Is there a complete gap above band 2 of a hexagonal lattice with plane group p31m?

An atom in the infinite continuum has H = −∇² + V with

V = 0.5 [cos x + cos y + cos(x − y)] + 0.3 [sin(2x − y) − sin(x − 2y) − sin(x + y)] + 0.1 [cos(3x − 2y) + cos(3x − y) + cos(2x − 3y) + cos(2x + y) + cos(x − 3y) + cos(x + 2y)].

The coordinates are the phases bᵢ·r of the cell's reciprocal basis, so ∇² = ∂x² + ∂x∂y + ∂y², with energies in units of ħ²b₁²/2m. Reciprocal vectors G = (h, j) have integer entries, and |G|² = h² + hj + j². Bound Δ = min E₃(k) − max E₂(k), over the whole Brillouin zone of the primitive cell.

Bounds are rounded outwards (lower ones down, upper ones up), and squared distances are rounded up. Percentages and bounds on Δ come from the printed numbers, unless marked “before rounding” or “by slope”.

Term by term V ≥ −(0.5×3 + 0.3×3 + 0.1×6) = −3, and subdividing the cell proves V ≥ v = −1.06. Treated as separate oscillators (uncertified), the wells give no gap above band 2, to the digits shown.

well at (in units of π) | per primitive cell | V | curvatures κ | quanta √(2κ) | lowest level
(2/3, 4/3) | 2 | −1.05 | 1.43, 1.43 | 1.69, 1.69 | 0.64
(0, 0.84) | 3 | −1.00 | 1.05, 1.52 | 1.45, 1.74 | 0.60

Symmetry and time reversal leave 1/12 of the zone, a triangle with corners Γ = (0, 0), M = (1/2, 0) and K = (1/3, 1/3), where |k|² ≤ 1/3. Plane waves up to a cutoff give upper bounds. On the rest H(k) ≥ d(G) = (|G| − |k|max)² − 1.06. If every d exceeds 0.7, subtracting Σ V|G⟩⟨G|V/(d − 0.7) over them (Schur) gives a lower matrix, whose levels below 0.7 are lower bounds at every k. Where a coarse search puts the edges, the two matrices give:

G² up to | waves | least d | E₂ at Γ | E₃ at K
3 | 13 | (√4 − 0.577)² − 1.06 ≈ 1.0 | [0.0129, 0.5001] | [0.1068, 0.4520]
4 | 19 | (√7 − 0.577)² − 1.06 ≈ 3.2 | [0.4425, 0.4654] | [0.4092, 0.4292]
13 | 55 | (√16 − 0.577)² − 1.06 ≈ 10.7 | [0.455962, 0.455979] | [0.41920, 0.41935]
27 | 97 | (√28 − 0.577)² − 1.06 ≈ 21.2 | [0.4559678, 0.4559684] | [0.4192256, 0.4192263]

With 97 waves, the symmetry points and corners show that Δ ≤ 0.4193 − 0.4559 = −0.0366:

k | levels for V = 0 | lower bands, roughly | E₂ | E₃
Γ | 0, 1 (×6) | −0.272 | [0.4559, 0.4560] | [0.5625, 0.5626]
M | 1/4 (×2), 3/4 (×2) | −0.131 | [0.0260, 0.0261] | [0.4896, 0.4897]
K | 1/3 (×3) | −0.055 | [−0.0548, −0.0547] | [0.4192, 0.4193]

In between, use that H(k) − |k|² is affine in k. Cut the domain into six cells and freeze the two lowest states of each centre. Their top Ritz value is at least E₂ and convex in k, so the corners prove E₂ ≤ 0.4833:

corners | top Ritz value there
Γ, (1/8, 0), (1/24, 1/24) | 0.4833, 0.3559, 0.4091
(1/24, 1/24), (1/8, 0), (1/12, 1/12) | 0.4084, 0.3546, 0.3280
(1/12, 1/12), (1/4, 0), (1/6, 1/6) | 0.3309, 0.2273, 0.1776
(1/8, 0), (1/4, 0), (1/12, 1/12) | 0.3484, 0.2136, 0.3389
(1/6, 1/6), M, K | 0.1839, 0.0718, −0.0142
(1/4, 0), M, (1/6, 1/6) | 0.2119, 0.0344, 0.2030

For E₃, cut the domain afresh, and in each cell add to the lower matrix a large multiple of the projector on the centre's two lowest states. That has rank two, so the least eigenvalue μ is still at most E₃. For any point c, μ − |k − c|² is concave in k, so its least value at the corners bounds the whole cell. With rounded entries this gives E₃ ≥ 0.4023:

corners | μ there | c | squared distance to c | least difference
Γ, M, (1/6, 1/6) | 0.5138, 0.4730, 0.4756 | (0.29, 0) | 0.0841, 0.0441, 0.0225 | 0.4289
(1/6, 1/6), (1/3, 1/12), (1/4, 1/4) | 0.4921, 0.4724, 0.4372 | (1/4, 1/4) | 0.0209, 0.0209, 0 | 0.4372
(1/4, 1/4), (1/3, 1/12), K | 0.4406, 0.4637, 0.4024 | (0.33, 0.33) | 0.0192, 0.0601, 0.0001 | 0.4023
(1/3, 1/12), (5/12, 1/6), (1/3, 5/24) | 0.4803, 0.4465, 0.4360 | (1/3, 5/24) | 0.0157, 0.0053, 0 | 0.4360
(1/3, 1/12), M, (5/12, 1/6) | 0.4844, 0.4812, 0.4398 | (5/12, 1/6) | 0.0209, 0.0209, 0 | 0.4398
(1/3, 5/24), (5/12, 1/6), K | 0.4380, 0.4419, 0.4083 | K | 0.0157, 0.0209, 0 | 0.4083

Conversely, E₂ ≥ 0.4559678 at Γ and E₃ ≤ 0.4192263 at K, so Δ ≤ −0.0367415. The slack is the distance to that, as a share of its size. Now bisect the worst cell repeatedly, each half keeping its parent's bound if that is better. Here the corner values and distances aren't rounded. For comparison, the last column uses only that √(E + 1.06) has slope at most 1 in k, with at least as many cells.

cells | max E₂ ≤ | min E₃ ≥ | Δ ≥ | slack | time | Δ ≥, by slope
1 + 1 | 0.5545 | 0.3380 | −0.2165 | 489% | 30 ms | −1.2388
6 + 6 | 0.4833 | 0.4024 | −0.0809 | 120% | 0.2 s | −0.4752
24 + 24 | 0.455969 | 0.419188 | −0.036781 | 0.11% | 0.9 s | −0.1854
24 + 100 | 0.4559687 | 0.4192256 | −0.0367431 | 0.0044% | 2.8 s | −0.0822

So −0.0367431 ≤ Δ ≤ −0.0367415, and the bands overlap. Before rounding, the cutoff's uncertainty in the two levels behind the upper bound makes up 82% of this interval. Discarding the cells whose bounds rule them out puts the maximum within 0.00029 of Γ and the minimum within 0.0012 of K, up to symmetry, so the overlap is indirect.

The same proof at other depths gives:

V scaled by | max E₂ | min E₃ | Δ
0.5 | [0.7381, 0.7382] | [0.4787, 0.4788] | [−0.2595, −0.2593]
1 | [0.4559678, 0.4559687] | [0.4192256, 0.4192263] | [−0.0367431, −0.0367415]
1.5 | [0.1572, 0.1573] | [0.2314, 0.2315] | [0.0741, 0.0743]
2 | [−0.1551, −0.1550] | [−0.0183, −0.0181] | [0.1367, 0.1370]

The gap opens between 1 and 1.5 times this depth.